The order of the low levels of He₅H⁹⁺ (line, R = 1.25 bohr)

Two electrons move in the continuum around fixed nuclei: He(1), He(2), He(3), He(4), H and He(5) lie on a line in that order, with spacing R, where R = 1.25. In atomic units Ĥ = h₁ + h₂ + 1/r₁₂, with h = −∇²/2 − 2/r_He(1) − 2/r_He(2) − 2/r_He(3) − 2/r_He(4) − 1/r_H − 2/r_He(5). Energies omit the nuclear repulsion, 2·2/1.25 + 3·4/1.25 + 2/2.5 + 3·4/2.5 + 2/3.75 + 2·4/3.75 + 2/5 + 4/5 + 4/6.25 ≈ 22.907. The point group is C∞v, of whose rotations about the z axis only multiples of 45° are used to sort the states. Levels are numbered 1¹Σ⁺, 2¹Σ⁺, … in each sector. How much of their order can be proved?

Bounds are rounded outwards (lower ones down, upper ones up). Gaps come from the printed numbers.

The states of h below −3 are counted by the eigenvalues above 1 of its Birman–Schwinger kernel. Expanding that in 2310 Sturmians, with a bound on the rest, shows that eigenvalue number 17 is at most 0.991, so there are only 16: 8×σ + 3×π + δ. Gaussian orbitals |i⟩ approximate those, and 3×σ + 2×π more allow for correlation. Bounds on their residuals prove h ≥ Σ eᵢ|i⟩⟨i| − 3(1 − P), where P projects on all 23. These are the main ones used below, with their radius about the centre of charge, their mean inverse distance from each kind of centre (which shows where they sit) and their e:

orbital | √⟨r²⟩ | ⟨1/r_He(1)⟩ | ⟨1/r_He(2)⟩ | ⟨1/r_He(3)⟩ | ⟨1/r_He(4)⟩ | ⟨1/r_H⟩ | ⟨1/r_He(5)⟩ | e
1σ | 1.17 | 0.48 | 1.08 | 1.67 | 0.94 | 0.42 | 0.27 | −7.189
2σ | 1.67 | 0.68 | 1.31 | 0.79 | 1.19 | 0.50 | 0.29 | −6.521
3σ | 1.83 | 0.77 | 0.80 | 1.13 | 1.08 | 0.62 | 0.34 | −5.811
4σ | 2.88 | 0.50 | 0.38 | 0.39 | 0.54 | 0.97 | 1.35 | −5.102

Without repulsion a configuration has its bare energy, the sum of its e. A state with an electron outside P is only known to lie above −7.189 − 3 = −10.189, a ceiling on every bound from these orbitals. Bazley's projection restores part of the repulsion: by Cauchy–Schwarz, 1/r₁₂ is at least the operator that is (Q r₁₂ Q)⁻¹ on a set Q of configurations and 0 elsewhere, so that replacement lowers every level. Here Q holds all 529 products, and the true Ĥ in the same space gives upper bounds (58 s). Each gap is relative to the level's distance below the one-electron ion at −7.185.

level | leading configuration (uncertified) | its bare energy | lower | upper | gap
1¹Σ⁺ | (1σ)² 90% | −7.189 − 7.189 = −14.378 | −13.503 | −13.453 | 0.80%
1³Σ⁺ | 1σ 2σ 98% | −7.189 − 6.521 = −13.710 | −13.181 | −13.165 | 0.27%
2¹Σ⁺ | 1σ 2σ 92% | −7.189 − 6.521 = −13.710 | −12.826 | −12.756 | 1.3%
2³Σ⁺ | 1σ 3σ 96% | −7.189 − 5.811 = −13.000 | −12.437 | −12.411 | 0.50%
3¹Σ⁺ | (2σ)² 56% | −6.521 − 6.521 = −13.042 | −12.432 | −12.369 | 1.2%
4¹Σ⁺ | 1σ 3σ 34% | −7.189 − 5.811 = −13.000 | −12.102 | −12.036 | 1.4%
3³Σ⁺ | 1σ 4σ 94% | −7.189 − 5.102 = −12.291 | −11.949 | −11.927 | 0.46%
5¹Σ⁺ | 1σ 4σ 67% | −7.189 − 5.102 = −12.291 | −11.892 | −11.830 | 1.3%
4³Σ⁺ | 2σ 3σ 95% | −6.521 − 5.811 = −12.332 | −11.853 | −11.827 | 0.56%

The same calculation puts every other level at −11.571 or above, so exactly 5·1 + 4·3 = 17 states lie lower, counting each level's spin and spatial degeneracy. The proved order is 1¹Σ⁺ < 1³Σ⁺ < 2¹Σ⁺ < {2³Σ⁺, 3¹Σ⁺} < 4¹Σ⁺ < 3³Σ⁺ < {5¹Σ⁺, 4³Σ⁺}, with overlapping enclosures in braces. Repulsion puts 3³Σ⁺ below 4³Σ⁺, although 1σ 4σ starts 0.041 above 2σ 3σ.

Separate Temple–Lehmann bounds with correlated Gaussians, listed only where they beat Bazley's and at least halve the gap, narrow 1¹Σ⁺ to [−13.46158, −13.45858] and 1³Σ⁺ to [−13.16810, −13.16593].

Where one configuration makes up at least half of both a triplet and a singlet of the same symmetry, the best of these enclosures test Hund's rule. The means are those of the pure configuration in each spin:

configuration | levels | ⟨r₁₂⟩ | ⟨1/r₁₂⟩ | singlet − triplet | lower level
1σ 2σ | 1³Σ⁺, 2¹Σ⁺ | 2.06, 1.26 | 0.564, 1.08 | [0.33993, 0.41210] | triplet
1σ 4σ | 3³Σ⁺, 5¹Σ⁺ | 3.21, 3.19 | 0.371, 0.419 | [0.035, 0.119] | triplet